The lowest σ level of charges 6 and −1 at R = 0.11, by local energies

In atomic units and in the 3D continuum, one electron has h = −∇²/2 − 6/r₁ + 1/r₂, with the two centres fixed 0.11 apart. Bound its lowest energy E.

Final and intermediate bounds are rounded outwards (lower ones down, upper ones up), with their coefficients and those of P rounded in the safe direction. Gaps come from the printed bounds.

1. One centre. Dropping 1/r₂ leaves an atom: E ≥ −6²/2 = −18.

2. Separation. Put ξ = (r₁ + r₂)/0.11, η = (r₂ − r₁)/0.11, x = (1 − η)/2 and ψ = (ξ + c)^σ·e^(βη − pξ)P(x), with σ = 0.55/(2p) − 1. Then hψ/ψ + 2p²/0.11² = (GP/P − f)/(2r₁r₂), where y = 1/(ξ + c),
f = σ[2pc + σ + 1 − 2(p(c² − 1) + cσ)y + (σ − 1)(c² − 1)y²] and GP = x(1 − x)(4(p² − β²)P + 4βP′ − P″) + (1 − 2x)((2β − 0.77)P − P′).
By Barta's inequality, P > 0 and GP ≥ P·max f prove that h is at least −2p²/R², with R the distance between the centres. P comes from the power series, and a polynomial is nonnegative on [0, 1] if its coefficients' running sums are.
At p = 0.294, σ = 0.55/0.588 − 1 ≈ −0.064626, and c = 1.06 gives f ≤ −0.1007 − 0.0041y + 0.0086y² ≤ −0.1006 for 0 < y ≤ 1/2.06.
With β = 0.35, P = 1 has GP + 0.1006P = 0.0306 − 0.004256x + 0.144256x², with running sums 0.0306, 0.026344, 0.1706.
So E ≥ −2·0.294²/0.11² ≥ −14.2870.
At p = 0.2841, σ = 0.55/0.5682 − 1 ≈ −0.032031, and c = 1.03 gives f ≤ −0.04975 − 0.00100y + 0.00202y² ≤ −0.04975 for 0 < y ≤ 1/2.03.
With β = 0.25, P = 1 − 0.2203x has GP + 0.04975P = 0.00005 + 0.000472315x + 0.012437631828x² + 0.016049128172x³, with running sums 0.00005, 0.000522315, 0.012959946828, 0.029009075.
So E ≥ −2·0.2841²/0.11² ≥ −13.3410.
At p = 0.2831, σ = 0.55/0.5662 − 1 ≈ −0.028612, and c = 1.03 gives f ≤ −0.04447 − 0.00069y + 0.00180y² ≤ −0.04437 for 0 < y ≤ 1/2.03.
With β = 0.2, P = 1 − 0.3257x + 0.0236x² − 0.0024x³ has GP + 0.04437P = 0.00007 + 0.000280131x − 0.000067008708x² + 0.002016958292x³ − 0.00019114344x⁴ + 0.000385397856x⁵, with running sums 0.00007, 0.000350131, 0.000283122292, 0.002300080584, 0.002108937144, 0.002494335.
So E ≥ −2·0.2831²/0.11² ≥ −13.2473.

3. A trial state. Take e^(−0.29ξ)Y with Y = 1 + 0.4η + 0.07η². The volume element is (ξ² − η²)dξ dη. So for charges Z₁ and Z₂ and a decay rate w in ξ, ⟨h⟩ = 2⟨w²(ξ² − 1) + (1 − η²)Y′²/Y² − R(Z₁ + Z₂)ξ − R(Z₁ − Z₂)η⟩/(R²⟨ξ² − η²⟩), with separate averages over ξ and η. The weight e^(−0.58ξ) on ξ > 1 gives ⟨ξ⟩ = 79/29 and ⟨ξ²⟩ = 8741/841. Also
Y² = 1 + 0.8η + 0.3η² + 0.056η³ + 0.0049η⁴ and (1 − η²)Y′² = 0.16 + 0.112η − 0.1404η² − 0.112η³ − 0.0196η⁴.
The weight Y² has mean 1.10098 on |η| < 1, and gives ⟨η⟩ ≈ 0.2523812, ⟨η²⟩ ≈ 0.3578933 and ⟨(1 − η²)Y′²/Y²⟩ = 5464/55049. So
⟨h⟩ ≈ 2(0.29²·9.39358 + 0.09925703 − 0.55·2.724138 − 0.77·0.2523812)/(0.11²(10.39358 − 0.3578933)), and ⟨h⟩ ≤ −13.2313.

Result: −13.2473 ≤ E ≤ −13.2313. Relative to the trial state's total binding, 13.2313, the gaps are 36.0% (one centre), 8.0% (P of degree 0), 0.83% (P of degree 1) and 0.12% (P of degree 3). Numerical separation gives −13.2352 (uncertified), 0.0121 above the lower bound and 0.0039 below the upper. At p = 0.2831, the best functions of ξ and η would have max f ≈ −0.044505 and min GP/P ≈ −0.043768 (uncertified), where the proof has −0.04437 for both.
With the centres' own energy −6/0.11, the total lies between −67.7928 and −67.7767, at least 49.7767 below the separated limit −18.

Second case. One electron has h = −∇²/2 − 6/r₁ + 1/r₂, with the two centres fixed 0.19 apart.

1. One centre. As in the last case.

2. Separation. Put ξ = (r₁ + r₂)/0.19, η = (r₂ − r₁)/0.19, x = (1 − η)/2 and ψ = (ξ + c)^σ·e^(βη − pξ)P(x), with σ = 0.95/(2p) − 1. Then hψ/ψ + 2p²/0.19² = (GP/P − f)/(2r₁r₂), where y = 1/(ξ + c),
f = σ[2pc + σ + 1 − 2(p(c² − 1) + cσ)y + (σ − 1)(c² − 1)y²] and GP = x(1 − x)(4(p² − β²)P + 4βP′ − P″) + (1 − 2x)((2β − 1.33)P − P′).
At p = 0.54, σ = 0.95/1.08 − 1 ≈ −0.12037, and c = 1.1 gives f ≤ −0.248 − 0.004y + 0.029y² ≤ −0.243 for 0 < y ≤ 1/2.1.
With β = 0.6, P = 1 has GP + 0.243P = 0.113 − 0.0136x + 0.2736x², with running sums 0.113, 0.0994, 0.373.
So E ≥ −2·0.54²/0.19² = −5832/361 ≥ −16.1552.
At p = 0.513, σ = 0.95/1.026 − 1 ≈ −0.074074, and c = 1.05 gives f ≤ −0.1483 − 0.0037y + 0.0082y² ≤ −0.1481 for 0 < y ≤ 1/2.05.
With β = 0.7, P = 1 + 0.21x has GP + 0.1481P = 0.0081 + 0.006477x + 0.09938596x² + 0.19053804x³, with running sums 0.0081, 0.014577, 0.11396296, 0.304501.
So E ≥ −2·0.513²/0.19² = −14.58.
At p = 0.507, σ = 0.95/1.014 − 1 ≈ −0.063116, and c = 1.04 gives f ≤ −0.1256 − 0.0030y + 0.0055y² ≤ −0.1256 for 0 < y ≤ 1/2.04.
With β = 0.5, P = 1 − 0.205x − 0.023x² has GP + 0.1256P = 0.0006 + 0.002098x + 0.01542502x² + 0.081951672x³ + 0.000648508x⁴, with running sums 0.0006, 0.002698, 0.01812302, 0.100074692, 0.1007232.
So E ≥ −2·0.507²/0.19² ≥ −14.2410.
At p = 0.5042, σ = 0.95/1.0084 − 1 ≈ −0.057914, and c = 1.04 gives f ≤ −0.11529 − 0.00221y + 0.00500y² ≤ −0.11517 for 0 < y ≤ 1/2.04.
With β = 0.4, P = 1 − 0.4149x + 0.0288x² − 0.0063x³ has GP + 0.11517P = 0.00007 + 0.000143527x + 0.000524740656x² + 0.002358896472x³ + 0.010333843344x⁴ + 0.002374284528x⁵, with running sums 0.00007, 0.000213527, 0.000738267656, 0.003097164128, 0.013431007472, 0.015805292.
So E ≥ −2·0.5042²/0.19² ≥ −14.0841.
At p = 0.5039, σ = 0.95/1.0078 − 1 ≈ −0.057353, and c = 1.04 gives f ≤ −0.11417 − 0.00212y + 0.00495y² ≤ −0.11401 for 0 < y ≤ 1/2.04.
With β = 0.5, P = 1 − 0.216x − 0.0355x² − 0.0086x³ − 0.002x⁴ − 0.0004x⁵ has GP + 0.11401P = 0.00001 + 0.00031468x + 0.00046406356x² + 0.00045429562x³ + 0.000777256596x⁴ − 0.001130242456x⁵ + 0.003761057344x⁶ + 0.000006264336x⁷, with running sums 0.00001, 0.00032468, 0.00078874356, 0.00124303918, 0.002020295776, 0.00089005332, 0.004651110664, 0.004657375.
So E ≥ −2·0.5039²/0.19² ≥ −14.0674.

3. A trial state. Take e^(−0.52ξ)Y with Y = 1 + 0.67η + 0.2η². The weight e^(−1.04ξ) on ξ > 1 gives ⟨ξ⟩ = 51/26 and ⟨ξ²⟩ = 1613/338. Also
Y² = 1 + 1.34η + 0.8489η² + 0.268η³ + 0.04η⁴ and (1 − η²)Y′² = 0.4489 + 0.536η − 0.2889η² − 0.536η³ − 0.16η⁴.
The weight Y² has mean 38729/30000 on |η| < 1, and gives ⟨η⟩ = 15008/38729, ⟨η²⟩ ≈ 0.3941447 and ⟨(1 − η²)Y′²/Y²⟩ = 9618/38729. So
⟨h⟩ ≈ 2(0.52²·3.772189 + 0.2483410 − 0.95·1.961538 − 1.33·0.3875132)/(0.19²(4.772189 − 0.3941447)), and ⟨h⟩ ≤ −14.0529.

Result: −14.0674 ≤ E ≤ −14.0529. Relative to the trial state's total binding, 14.0529, the gaps are 28.1% (one centre), 15.0% (P of degree 0), 3.8% (P of degree 1), 1.3% (P of degree 2), 0.22% (P of degree 3) and 0.10% (P of degree 5). Numerical separation gives −14.0584 (uncertified). At p = 0.5039, the best functions of ξ and η would have max f ≈ −0.114263 and min GP/P ≈ −0.113552 (uncertified), where the proof has −0.11401 for both.
With the centres' own energy −6/0.19, the total lies between −45.6464 and −45.6318, at least 27.6318 below the separated limit −18.

Third case. One electron has h = −∇²/2 − 6/r₁ + 1/r₂, with the two centres fixed 0.32 apart.

1. One centre. As in the last case.

2. Separation. Put ξ = (r₁ + r₂)/0.32, η = (r₂ − r₁)/0.32, x = (1 − η)/2 and ψ = (ξ + c)^σ·e^(βη − pξ)P(x), with σ = 1.6/(2p) − 1. Then hψ/ψ + 2p²/0.32² = (GP/P − f)/(2r₁r₂), where y = 1/(ξ + c),
f = σ[2pc + σ + 1 − 2(p(c² − 1) + cσ)y + (σ − 1)(c² − 1)y²] and GP = x(1 − x)(4(p² − β²)P + 4βP′ − P″) + (1 − 2x)((2β − 2.24)P − P′).
At p = 0.892, σ = 1.6/1.784 − 1 ≈ −0.10314, and c = 1.05 gives f ≤ −0.2857 − 0.0034y + 0.0117y² ≤ −0.2845 for 0 < y ≤ 1/2.05.
With β = 0.8, P = 1 − 0.36x has GP + 0.2845P = 0.0045 + 0.158636x − 0.15561216x² + 0.22415616x³, with running sums 0.0045, 0.163136, 0.00752384, 0.23168.
So E ≥ −2·0.892²/0.32² ≥ −15.5404.
At p = 0.885, σ = 1.6/1.77 − 1 ≈ −0.096045, and c = 1.04 gives f ≤ −0.2636 − 0.0053y + 0.0086y² ≤ −0.2636 for 0 < y ≤ 1/2.04.
With β = 0.8, P = 1 − 0.377x + 0.008x² has GP + 0.2636P = 0.0006 + 0.0024028x + 0.0311455x² + 0.1796065x³ − 0.0045832x⁴, with running sums 0.0006, 0.0030028, 0.0341483, 0.2137548, 0.2091716.
So E ≥ −2·0.885²/0.32² ≥ −15.2974.
At p = 0.8814, σ = 1.6/1.7628 − 1 ≈ −0.092353, and c = 1.041 gives f ≤ −0.25329 − 0.00413y + 0.00845y² ≤ −0.25328 for 0 < y ≤ 1/2.041.
With β = 0.7, P = 1 − 0.5868x + 0.0887x² − 0.0208x³ has GP + 0.25328P = 0.00008 + 0.000311136x + 0.000498314688x² + 0.01529159992x³ + 0.01412870952x⁴ + 0.023867247872x⁵, with running sums 0.00008, 0.000391136, 0.000889450688, 0.016181050608, 0.030309760128, 0.054177008.
So E ≥ −2·0.8814²/0.32² ≥ −15.1732.
At p = 0.8808, σ = 1.6/1.7616 − 1 ≈ −0.091735, and c = 1.041 gives f ≤ −0.25154 − 0.00399y + 0.00839y² ≤ −0.25148 for 0 < y ≤ 1/2.041.
With β = 0.6, P = 1 − 0.7886x + 0.2238x² − 0.0536x³ + 0.0055x⁴ − 0.0012x⁵ has GP + 0.25148P = 0.00008 + 0.000021432x + 0.000459889984x² + 0.000267340544x³ + 0.001513873056x⁴ + 0.007483386496x⁵ + 0.000760328448x⁶ + 0.001995881472x⁷, with running sums 0.00008, 0.000101432, 0.000561321984, 0.000828662528, 0.002342535584, 0.00982592208, 0.010586250528, 0.012582132.
So E ≥ −2·0.8808²/0.32² ≥ −15.1526.

3. A trial state. Take e^(−0.9ξ)Y with Y = 1 + 1.15η + 0.5η². The weight e^(−1.8ξ) on ξ > 1 gives ⟨ξ⟩ = 14/9 and ⟨ξ²⟩ = 221/81. Also
Y² = 1 + 2.3η + 2.3225η² + 1.15η³ + 0.25η⁴ and (1 − η²)Y′² = 1.3225 + 2.3η − 0.3225η² − 2.3η³ − η⁴.
The weight Y² has mean 2189/1200 on |η| < 1, and gives ⟨η⟩ = 1196/2189, ⟨η²⟩ = 35009/76615 and ⟨(1 − η²)Y′²/Y²⟩ = 1218/2189. So
⟨h⟩ ≈ 2(0.9²·1.728395 + 0.5564185 − 1.6·1.555556 − 2.24·0.5463682)/(0.32²(2.728395 − 0.4569471)), and ⟨h⟩ ≤ −15.1020.

Result: −15.1526 ≤ E ≤ −15.102. Relative to the trial state's total binding, 15.102, the gaps are 19.2% (one centre), 2.9% (P of degree 1), 1.3% (P of degree 2), 0.47% (P of degree 3) and 0.34% (P of degree 5). Numerical separation gives −15.1438 (uncertified). At p = 0.8808, the best functions of ξ and η would have max f ≈ −0.251766 and min GP/P ≈ −0.250773 (uncertified), where the proof has −0.25148 for both.
With the centres' own energy −6/0.32, the total lies between −33.9026 and −33.852, at least 15.852 below the separated limit −18.